Order of two Bloch levels at M in a tetragonal lattice with space group P4₂/mnm

A particle in the infinite continuum has H = −∇² + V, with

V = −0.2 C₁ − 0.3 C₂ − 0.2 C₃
C₁ = cos x cos z + cos y cos z
C₂ = sin x sin y cos z
C₃ = cos x cos 3z + cos y cos 3z

The coordinates are the phases bᵢ·r of the cell's reciprocal basis, so ∇² = ∂x² + ∂y² + 0.25∂z², with energies in units of ħ²b₁²/2m. Reciprocal vectors G = (h, j, l) have integer entries, and |G|² = h² + j² + 0.25l².

At Bloch vector k = (1/2, 1/2, 0), sector A is even under (x, y, z) → (y + π, −x + π, −z + π) and (y + π, −x + π, z + π). Sector B is even under (−y, −x, z), and odd under (x, y, −z) and (y, x, z). Bound their lowest levels, E_A and E_B, and Δ = E_B − E_A.

Bounds and percentage ranges are rounded outwards (lower limits down, upper ones up). Percentages, and bounds on Δ for this V, come from the printed numbers.

Term by term V ≥ −(0.2×2 + 0.3×1 + 0.2×2) = −1.1, and subdividing the cell proves V ≥ v = −0.801.

Sector A has symmetrized waves of kinetic energy 0.5, 0.75, 1.5, …, of which 16 are needed.

function | kinetic energy t | mean square
f₁ = sin(x/2) cos(y/2) | 0.5 | 1/4
f₂ = cos(x/2) sin(y/2) cos z | 0.75 | 1/8
f₃ = sin(x/2) cos(y/2) cos 2z | 1.5 | 1/8
f₄ = sin(3x/2 + y/2) − sin(x/2 − 3y/2) | 2.5 | 1
f₅ = sin(3x/2 − y/2) − sin(x/2 + 3y/2) | 2.5 | 1
f₆ = sin(3x/2 + y/2) cos z + sin(x/2 − 3y/2) cos z | 2.75 | 1/2
f₇ = sin(3x/2 − y/2) cos z + sin(x/2 + 3y/2) cos z | 2.75 | 1/2
f₈ = sin(3x/2 + y/2) cos 2z − sin(x/2 − 3y/2) cos 2z | 3.5 | 1/2
f₉ = sin(3x/2 − y/2) cos 2z − sin(x/2 + 3y/2) cos 2z | 3.5 | 1/2
f₁₀ = sin(3x/2) cos(3y/2) | 4.5 | 1/4
f₁₁ = cos(3x/2) sin(3y/2) cos z | 4.75 | 1/8
f₁₂ = sin(3x/2 + y/2) cos 3z + sin(x/2 − 3y/2) cos 3z | 4.75 | 1/2
f₁₃ = sin(3x/2 − y/2) cos 3z + sin(x/2 + 3y/2) cos 3z | 4.75 | 1/2
f₁₄ = sin(3x/2) cos(3y/2) cos 2z | 5.5 | 1/8
f₁₅ = sin(3x/2 + y/2) cos 4z − sin(x/2 − 3y/2) cos 4z | 6.5 | 1/2
f₁₆ = sin(3x/2 − y/2) cos 4z − sin(x/2 + 3y/2) cos 4z | 6.5 | 1/2

C₁f₁ = (1/4) f₆ + (1/4) f₇
C₂f₁ = (1/4) f₂ − (1/8) f₆ + (1/8) f₇ − (1/4) f₁₁
C₃f₁ = (1/4) f₁₂ + (1/4) f₁₃
Vf₁ = −0.075 f₂ − 0.0125 f₆ − 0.0875 f₇ + 0.075 f₁₁ − 0.05 f₁₂ − 0.05 f₁₃
C₁f₂ = (1/8) f₄ − (1/8) f₅ + (1/8) f₈ − (1/8) f₉
C₂f₂ = (1/8) f₁ + (1/8) f₃ + (1/16) f₄ + (1/16) f₅ + (1/16) f₈ + (1/16) f₉ − (1/8) f₁₀ − (1/8) f₁₄
C₃f₂ = (1/8) f₈ − (1/8) f₉ + (1/8) f₁₅ − (1/8) f₁₆
Vf₂ = −0.0375 f₁ − 0.0375 f₃ − 0.04375 f₄ + 0.00625 f₅ − 0.06875 f₈ + 0.03125 f₉ + 0.0375 f₁₀ + 0.0375 f₁₄ − 0.025 f₁₅ + 0.025 f₁₆

So f₁ has energy θ = 0.5, and squared couplings (after normalization) w₂ = 0.075²/2 = 0.0028125, w₆ = 0.0125²×2 = 0.0003125, w₇ = 0.0875²×2 = 0.0153125, w₁₁ = 0.075²/2 = 0.0028125, w₁₂ = 0.05²×2 = 0.005 and w₁₃ = 0.05²×2 = 0.005. Orthogonal to f₁ and f₂, H ≥ t + v ≥ 1.5 − 0.801 = 0.699. So E = 0.474 is a lower bound if the Schur complement of H − E on f₁ and f₂ is nonnegative. Each other function lowers that by at most the product of its couplings over t + v − E, which leaves 1/4 × [[a, b], [b, c]], with
a = 0.026 − 0.015625/1.475 − 0.0128125/3.475 ≥ 0.0117
c = 0.138 − (9/12800)/0.225 − 0.0078125/1.225 − (73/6400)/2.225 − (9/6400)/3.225 − (9/12800)/4.225 − 0.0025/5.225 ≥ 0.1222
b = −0.0375
As a > 0 and ac ≥ b², E_A ≥ 0.474. From above, f₁ + u f₂ has energy (0.5 − 0.075 u + 0.375 u²)/(1 + 0.5 u²), and u = 0.29 gives E_A ≤ 0.490.

Sector B starts at t = 0.75, 1.5, 2.75, …, of which 14 are needed.

function | t | mean square
g₁ = sin(x/2 − y/2) sin z | 0.75 | 1/4
g₂ = sin(x/2 − y/2) sin 2z | 1.5 | 1/4
g₃ = sin(3x/2 + y/2) sin z − sin(x/2 + 3y/2) sin z | 2.75 | 1/2
g₄ = sin(3x/2 − y/2) sin z + sin(x/2 − 3y/2) sin z | 2.75 | 1/2
g₅ = sin(x/2 − y/2) sin 3z | 2.75 | 1/4
g₆ = sin(3x/2 + y/2) sin 2z − sin(x/2 + 3y/2) sin 2z | 3.5 | 1/2
g₇ = sin(3x/2 − y/2) sin 2z + sin(x/2 − 3y/2) sin 2z | 3.5 | 1/2
g₈ = sin(3x/2 + y/2) sin 3z − sin(x/2 + 3y/2) sin 3z | 4.75 | 1/2
g₉ = sin(3x/2 − y/2) sin 3z + sin(x/2 − 3y/2) sin 3z | 4.75 | 1/2
g₁₀ = sin(3x/2 − 3y/2) sin z | 4.75 | 1/4
g₁₁ = sin(3x/2 − 3y/2) sin 2z | 5.5 | 1/4
g₁₂ = sin(3x/2 − y/2) sin 4z + sin(x/2 − 3y/2) sin 4z | 6.5 | 1/2
g₁₃ = sin(3x/2 − 3y/2) sin 3z | 6.75 | 1/4
g₁₄ = sin(3x/2 − y/2) sin 5z + sin(x/2 − 3y/2) sin 5z | 8.75 | 1/2

C₁g₁ = (1/4) g₇
C₂g₁ = −(1/8) g₂ − (1/8) g₆ + (1/8) g₁₁
C₃g₁ = −(1/4) g₇ + (1/4) g₁₂
Vg₁ = 0.0375 g₂ + 0.0375 g₆ − 0.0375 g₁₁ − 0.05 g₁₂
C₁g₂ = (1/4) g₄ + (1/4) g₉
C₂g₂ = −(1/8) g₁ − (1/8) g₃ − (1/8) g₅ − (1/8) g₈ + (1/8) g₁₀ + (1/8) g₁₃
C₃g₂ = −(1/4) g₄ + (1/4) g₁₄
Vg₂ = 0.0375 g₁ + 0.0375 g₃ + 0.0375 g₅ + 0.0375 g₈ − 0.05 g₉ − 0.0375 g₁₀ − 0.0375 g₁₃ − 0.05 g₁₄

Here θ = 0.75, and w₂ = 0.0375² = 9/6400, w₆ = 0.0375²×2 = 0.0028125, w₁₁ = 0.0375² = 9/6400 and w₁₂ = 0.05²×2 = 0.005. Keeping g₁ and g₂, with E = 0.7453 below 2.75 − 0.801:
a = 0.0047 − 0.0028125/1.9537 − (9/6400)/3.9537 − 0.005/4.9537 ≥ 0.00189
c = 0.7547 − (27/6400)/1.2037 − (59/6400)/3.2037 − (9/6400)/5.2037 − 0.005/7.2037 ≥ 0.74735
b = 0.0375
As a > 0 and ac ≥ b², E_B ≥ 0.7453. From above, g₁ + u g₂ has energy (0.75 + 0.075 u + 1.5 u²)/(1 + u²), and u = −0.05 gives E_B ≤ 0.7482.

So far 0.2553 ≤ Δ ≤ 0.2742, which already puts A lower. Now let P project on a sector's n functions of least kinetic energy, listed above or not. Ritz's upper bound ignores the rest. Schur's lower bound keeps the couplings to them, but lowers V to −0.801 among them. Aronszajn's lowers W = V + 0.801 ≥ 0 to WP(PWP)⁻¹PW, and also bounds the second level, which Temple's inequality needs.

sector | n | Ritz (upper) | Schur | Aronszajn | Temple | (upper − best lower)/splitting | time
A | 1 | 0.50 | −0.06 | −0.06 | no bound | 209% | 5 ms
A | 3 | 0.490 | 0.473 | 0.474 | 0.366 | 6.0% | 5 ms
A | 8 | 0.4819 | 0.4775 | 0.4775 | 0.4256 | 1.6% | 8 ms
A | 20 | 0.478393 | 0.478369 | 0.478369 | 0.477770 | 0.0090% | 7 ms
A | 45 | 0.47837232 | 0.47837159 | 0.47837160 | 0.47833927 | 0.00027% | 12 ms
B | 1 | 0.750 | 0.678 | 0.679 | 0.158 | 27% | 6 ms
B | 5 | 0.7482 | 0.7453 | 0.7453 | 0.7356 | 1.1% | 4 ms
B | 11 | 0.7471 | 0.7457 | 0.7457 | 0.7384 | 0.52% | 6 ms
B | 27 | 0.74592071 | 0.74591995 | 0.74591995 | 0.74590941 | 0.00028% | 8 ms

Hence 0.26754763 ≤ Δ ≤ 0.26754911, and A is lower. Among all the levels at this k (uncertified), E_A is shared by bands 3 and 4 and E_B is shared by bands 9 and 10.

First-order perturbation theory gives Δ = 0.25. Second order gives 0.5 − 0.0028125/0.25 − 0.015625/2.25 − 0.0128125/4.25 ≈ 0.4787908 for A, which is provably too high, by about 0.16% of |Δ|. For B it gives 0.75 − (9/6400)/0.75 − 0.0028125/2.75 − (9/6400)/4.75 − 0.005/5.75 ≈ 0.7459367, which is provably too high, by 0.0059% to 0.0063% of |Δ|.

By Hellmann–Feynman, ⟨C⟩ is a level's slope in that term's amplitude. Every term has mean 0 in f₁ and g₁. The means in the converged states are uncertified, and the last column is proved.

term | mean in state A | in state B | Δ without the term
C₁ | 0.05 | 0.0001 | [0.260, 0.261]
C₂ | 0.10 | 0.02 | [0.256, 0.257]
C₃ | 0.03 | 0.01 | [0.263, 0.264]